12 repelling beads joined by 16 springs

Classical beads a to l move in three dimensions. Each of the springs ab, bc, bl, cd, cf, cl, de, df, fg, fi, gh, gi, ij, il, jk, jl has the energy r²/2, and each of the 66 pairs of beads adds 1/r, r being their distance. Springs can cross. Enclose the lowest energy E₀.

Bounds are rounded outwards (lower ones down, upper ones up), the best c down, and energies in other dimensions up. Gaps come from the printed bounds.

For any w > 0, 1/r ≥ m(w) − wr²/2 with m = (3/2)w^(1/3), and equality at w = 1/r³. Giving each pair a weight w leaves Σ m(w) plus a quadratic form in the positions, with the matrix Ω = L − L(w), where L is the springs' graph Laplacian and L(w) that of the weights. So Ω ⪰ 0 proves E₀ ≥ Σ m(w).

Equal weights. The degrees are 1, 3, 4, 3, 1, 4, 3, 1, 4, 3, 1, 4, and det(λ − L) = λ(λ − 6)(λ² − 4λ + 2)(λ² − 6λ + 6)(λ³ − 8λ² + 16λ − 6)². Its lowest nonzero root, 0.48586, must cover the eigenvalue 12w of L(w), so w = 0.04048 (rounded down) and E₀ ≥ 33.99.

Paths. There are 16, 22, 18, 8, 2 pairs at graph distances D = 1, 2, 3, 4, 5. Try w = c/D³. By Cauchy–Schwarz a pair's r² is at most D times the sum of r² along a shortest path, so it loads each spring there by c/D², shared equally among such paths. The loads, divided by c, are
bc bl cd df fg gi ij jl: 1 + 3/4 + (7/2)/9 + 2/16 + (1/2)/25 = 2.2839
ab de gh jk: 1 + 2/4 + 4/9 + 3/16 + 1/25 = 2.1719
cf cl fi il: 1 + 3/4 + (5/2)/9 + 1/16 + (1/2)/25 = 2.1103
Loads up to 1 keep Ω ⪰ 0, so c ≈ 0.4378. The unrounded c gives m ≈ 1.1390, 0.5695, 0.3797, 0.2848, 0.2278 and E₀ ≥ 40.32. Testing Ω directly allows c = 0.481, for 41.60.

Free weights. E is convex in the Gram matrix of the beads, so its minimum in 11 dimensions is easy to find, and its unrounded distances give the best w, here rounded down.
pairs | D | r | w | m
ab de gh jk | 1 | 1.296 | 0.459 | 1.15708
bc bl cd df fg gi ij jl | 1 | 1.348 | 0.408 | 1.11253
cf cl fi il | 1 | 1.289 | 0.466 | 1.16293
ac al ce ef fh hi ik kl | 2 | 2.562 | 0.0594 | 0.58527
bd bj dg gj | 2 | 2.586 | 0.0578 | 0.57996
bf bi cg cj di dl fj gl | 2 | 2.556 | 0.0598 | 0.58658
ci fl | 2 | 1.824 | 0.164 | 0.82106
ad aj be bk dh eg gk hj | 3 | 3.620 | 0.021 | 0.41384
af ai ch ck ei el fk hl | 3 | 3.824 | 0.0178 | 0.39165
bg dj | 3 | 3.657 | 0.0204 | 0.40986
ae ak eh hk | 4 | 4.418 | 0.0115 | 0.33858
ag bh dk ej | 4 | 4.953 | 0.00823 | 0.30285
ah ek | 5 | 6.249 | 0.00409 | 0.23988
Ω has the diagonal 0.309, 1.419, 1.814, 1.419, 0.309, 1.814, 1.419, 0.309, 1.814, 1.419, 0.309, 1.814, and exact elimination finds only the positive pivots 0.309, 0.473, 1.30, 1.21, 0.08, 0.386, 1.03, 0.08, 0.105, 0.210, 0.004. So E₀ ≥ 41.826. Weights of 14 digits (0.01 s) give 41.853600, and with the best of 150 descents in 3D,
41.853600 ≤ E₀ ≤ 41.853601.

Relative to the upper bound, the gap is 19% with equal weights, 3.7% with paths, 0.61% with the best c and under 0.0001% with free weights. The relaxed optimum spans 2 dimensions (numerically), with Σx² = 27.9, 27.9 along its principal axes. In a ground state the form ½ Σ Ω_ij x_i·x_j of the 14-digit weights can't exceed their gap, 1×10⁻⁶. Past its lowest 3, the eigenvalues of that Ω exceed 0.033, so the squared distances from a plane sum to at most 7×10⁻⁵. In 1D the best found is 53.903.